A donor off centre in a square quantum well in a magnetic field

An electron between hard walls at z = 0 and 0.25 has H = ½(p + A)² − 1/r, with r measured from z = 0.03125 on the axis, and A = 0.25(−y, x), in effective atomic units. In the continuum, enclose E, the lowest level with L_z = 0, measured from 8π² + 0.25.

Bounds are rounded outwards (lower ones down, upper ones up), with the costs Δ rounded down, and θ and the lowest K up. Percentages come from the printed bounds, and the one after “at most” is rounded up.

With ρ the distance in the plane, 1/r ≤ 1/ρ, and dropping the diamagnetic term gives the two-dimensional level n = 1/2, E ≥ −2 − 0.25, the last term being B(L_z − 1)/2.

Subband n is sin(nπz/0.25). The next six subbands, 2, 3, 4, 5, 6 and 7, cost 3, 8, 15, 24, 35 and 48 times 8π² more than the lowest, or at least Δ = 236, 631, 1184, 1894, 2763 and 3789. Hydrogen's ground state and the diamagnetic inequality give ⟨1/r⟩ ≤ √(2⟨K⟩) for the whole kinetic energy K. The ratio of that bound to K's excess over the threshold falls as K grows. So in the higher subbands it is greatest at their lowest K, about 317, where it's √634/236 ≤ θ = 0.11. So 0.89Δ is left after the attraction. Let V(ρ) be the elements of 1/r from the lowest subband, with V₁ the diagonal one. Keeping that subband alone, the planar well of depth V₁ bounds E from above. Completing a square with each higher subband's remaining cost gives the deeper well W = V₁ + ΣV²/(0.89Δ), which bounds it from below. The table shows three of the V. Its W sums five, unrounded, and charges the rest of the variance to the sixth Δ.
ρ | 1/ρ | V₁ | V to 2 | V to 3 | V to 4 | variance of 1/r | W | 0.85/ρ + 0.33 + 0.03125ρ²
0.01 | 100 | 15.7 | 11 | 7.7 | 5.3 | 230 | 16.4 | 85.3
0.02 | 50.0 | 13.7 | 7.8 | 4.2 | 2.3 | 86 | 14.0 | 42.8
0.03 | 33.3 | 12.4 | 5.9 | 2.5 | 1.1 | 43 | 12.5 | 28.7
0.05 | 20.0 | 10.4 | 3.7 | 0.98 | 0.24 | 15 | 10.5 | 17.3
0.1 | 10.0 | 7.37 | 1.5 | 0.040 | −0.010 | 2.1 | 7.38 | 8.83
0.2 | 5.00 | 4.48 | 0.36 | −0.054 | 0.0066 | 0.13 | 4.48 | 4.58
0.3 | 3.33 | 3.16 | 0.13 | −0.028 | 0.0056 | 0.017 | 3.16 | 3.17
0.5 | 2.00 | 1.96 | 0.031 | −0.0080 | 0.0020 | 0.0010 | 1.96 | 2.04
0.9 | 1.11 | 1.10 | 0.0057 | −0.0015 | 4.2e-4 | 3.5e-5 | 1.10 | 1.30
2 | 0.500 | 0.499 | 5.3e-4 | −1.5e-4 | 4.1e-5 | 3.0e-7 | 0.499 | 0.880
The last column is proved to exceed W, so E ≥ −0.25 − 0.33 − 0.85²/(2·0.5²) ≥ −2.03. The mean squared separation along z is 0.0625·(43/192 − 0.5/π²) ≈ 0.01083, so far out V₁ ≈ 1/ρ − 0.00542/ρ³.

Fine staircases put V₁'s level between −1.56054 and −1.55825, so E ≤ −1.55825. All the V² add up to the variance of 1/r in the lowest subband, so W's sum can stop after a few terms, with the remainder charged to the next Δ:
terms | next Δ | lower | gap/binding | seconds
0 | 236 | −1.56388 | 0.36% | 0.5
1 | 631 | −1.56325 | 0.32% | 0.5
2 | 1184 | −1.56315 | 0.31% | 0.4
3 | 1894 | −1.56312 | 0.31% | 0.5
5 | 3789 | −1.56311 | 0.31% | 0.5
So one subband misses at most 0.32% of the binding energy, which is taken at the upper bound. The staircases' own error is 47% of the last gap.

The one-subband state has ⟨ρ⟩ ≈ 0.664 and ⟨V₁⟩ ≈ 2.32, and ⟨V²⟩/Δ is 0.48/236 ≈ 0.0020 for 2, 0.099/631 ≈ 1.6e-4 for 3, 0.040/1184 ≈ 3.4e-5 for 4, 0.014/1894 ≈ 7.4e-6 for 5 and 0.0039/2763 ≈ 1.4e-6 for 6 (uncertified).

Moving the donor (at the centre only odd n couple):
its z | θ | lower | upper | gap/binding
0.125 | 0.06 | −1.87087 | −1.86518 | 0.31%
0.09375 | 0.11 | −1.82307 | −1.81540 | 0.42%
0.0625 | 0.11 | −1.70271 | −1.69482 | 0.47%
0.03125 | 0.11 | −1.56311 | −1.55825 | 0.31%
0 | 0.11 | −1.44304 | −1.44017 | 0.20%
−0.0625 | 0.11 | −1.26807 | −1.26634 | 0.14%